First hole band in a continuum model of twisted bilayer MoSe₂ at 4.5°

Take a moiré period of 4.2 nm and a mass of 0.6 mₑ, rounded so that a wave p = (h, j), in reciprocal vectors 60° apart, costs 189|p|² = 189(h² + hj + j²) meV. Summing over g = (1, 0), (−1, 1), (0, −1), and with illustrative couplings, one valley's holes see −42 Σ cos(g·r + 128°) in layer 1 and −42 Σ cos(g·r − 128°) in layer 2. Tunnelling out of layer 2 multiplies by −9 Σ exp(iq·r), over q = (−1/3, −1/3), (2/3, −1/3), (−1/3, 2/3). Bloch vector k has p = k + G + K in layer 1 and k + G − K in layer 2, with K = (1/3, 1/3). G is any reciprocal vector. With bands E₁(k) ≤ E₂(k) ≤ …, bound the first one's width W and the gap Δ = min E₂ − max E₁, and test whether the band is topological.

Bounds not marked as approximate are rounded outwards (lower ones down, upper ones up), scaled squared distances up and margins down. Percentages and bounds on W and Δ come from the printed numbers.

The potential is at least −124.8 and the tunnelling at most 27 in norm, so H ≥ 189|p|² − 151.8. Using that on the waves beyond a cutoff, in the Schur complement, gives a lower matrix to set against Ritz's. At Γ and ±K, combine each wave with its turns by 120°, which takes (1, 0) to (−1, 1), and by 240°, weighted by 1, ωᵐ and ω²ᵐ, with ω = exp(2πi/3). H conserves this rotation index m, and the waves with |p|² ≤ 1/3 give these small matrices:

k | m | layer: diagonal entry | size of coupling | lowest level ≤ | with more waves
Γ | 0 | 1: 63 − 42 cos 128° ≈ 88.86; 2: 63 − 42 cos 128° ≈ 88.86 | 18 | 70.9 | [66.5, 66.6]
Γ | 1 | 1: 63 − 42 cos 248° ≈ 78.73; 2: 63 − 42 cos 248° ≈ 78.73 | 9 | 69.8 | [63.6, 63.7]
Γ | 2 | 1: 63 − 42 cos 8° ≈ 21.41; 2: 63 − 42 cos 8° ≈ 21.41 | 9 | 12.5 | [5.2, 5.3]
K | 0 | 1: 63 − 42 cos 128° ≈ 88.86; 2: 0 | 9√3 | −2.6 | [−18.0, −17.9]
K | 1 | 1: 63 − 42 cos 8° ≈ 21.41 | – | 21.5 | [10.5, 10.6]
K | 2 | 1: 63 − 42 cos 248° ≈ 78.73 | – | 78.8 | [72.8, 72.9]

Inversion with the layers swapped gives −K the levels of K, with the same m. In the whole zone |k| ≤ 1/√3, and one lower matrix serves for all levels below 18 if the omitted waves lie higher:

waves | omitted waves at least | upper − lower for E₁ and E₂ at the corners
24 | 189(√(13/3) − 1/√3)² − 151.8 ≈ 276 | up to about 1.6
42 | 189(√(19/3) − 1/√3)² − 151.8 ≈ 559 | up to about 0.039
72 | 189(√(31/3) − 1/√3)² − 151.8 ≈ 1163 | up to about 0.00013

The symmetry k → −k, the rotations and a mirror with complex conjugation leave 1/12 of the zone, a triangle with corners Γ = (0, 0), M = (1/2, 0) and K = (1/3, 1/3). Cut it into cells, and let μ ≤ E₁ be the lower matrix's least eigenvalue. For any point c, μ − 189|k − c|² is concave in k, so its least value at the corners bounds the whole cell. With rounded entries, four triangles give E₁ ≥ −18.7:

corners | μ there | c | 189 × squared distance to c | least difference
Γ, M, (1/6, 1/6) | 5.2, −9.6, −6.9 | (0.33, 0) | 20.6, 5.5, 5.2 | −15.4
(1/6, 1/6), (1/3, 1/12), K | −6.9, −9.8, −18.0 | (0.31, 0.31) | 11.7, 8.9, 0.4 | −18.7
(1/3, 1/12), (5/12, 1/6), K | −9.8, −15.1, −18.0 | (0.33, 0.3) | 8.8, 2.6, 0.3 | −18.6
(1/3, 1/12), M, (5/12, 1/6) | −9.8, −9.6, −15.1 | (5/12, 1/6) | 4.0, 4.0, 0 | −15.1

From above, freeze each cell's lowest state at its centre. Its energy is convex in k, so the corners prove E₁ ≤ 10.6:

corners | frozen state's energy there
Γ, (1/4, 0), (1/12, 1/12) | 10.6, 1.3, 2.7
(1/12, 1/12), (1/4, 0), (1/6, 1/6) | 3.6, −0.8, −5.1
(1/6, 1/6), M, K | −4.9, −5.2, −16.3
(1/4, 0), M, (1/6, 1/6) | −0.5, −6.3, −4.4

E₂ is bounded from below like E₁, after adding to the lower matrix a large multiple of the projector on the centre's lowest state, which has rank one. Conversely, E₁ ≤ −17.9809 at K, E₁ ≥ 5.2104 at Γ and E₂ ≤ −1.7485 at M, so Δ ≤ −6.9589 and W ≥ 23.1913. The slack is the distance to that, as a share of it. Now bisect the worst cell repeatedly, each half keeping its parent's bound if that is better. Here the corner values and distances aren't rounded.

triangles, at most | min E₁ ≥ | max E₁ ≤ | min E₂ ≥ | W ≤ | slack | time
4 | −18.4 | 10.6 | −4.3 | 29.0 | 25% | 0.2 s
16 | −17.9843 | 5.2119 | −1.8076 | 23.1962 | 0.021% | 0.8 s
64 | −17.9843 | 5.2119 | −1.7487 | 23.1962 | 0.021% | 1.8 s

So 23.1913 ≤ W ≤ 23.1962 and −6.9606 ≤ Δ ≤ −6.9589 meV. The bands overlap in energy, so these bounds don't show that band 1 is separate, or decide its Chern number.

As the bias (half of which is added to layer 1, and half taken from the last layer) varies from its 0 meV, these are the lowest state's m and the least margin by which it lies below the next:

bias | Γ | K | −K
0 | 2, by 11 | 0, by 28 | 0, by 28
5 | 2, by 12 | 0, by 33 | 0, by 23
15 | 2, by 18 | 0, by 43 | 0, by 13
40 | 2, by 41 | 0, by 67 | 1, by 10
80 | 2, by 62 | 0, by 107 | 1, by 46

So bands 1 and 2 touch at −K between 15 and 40.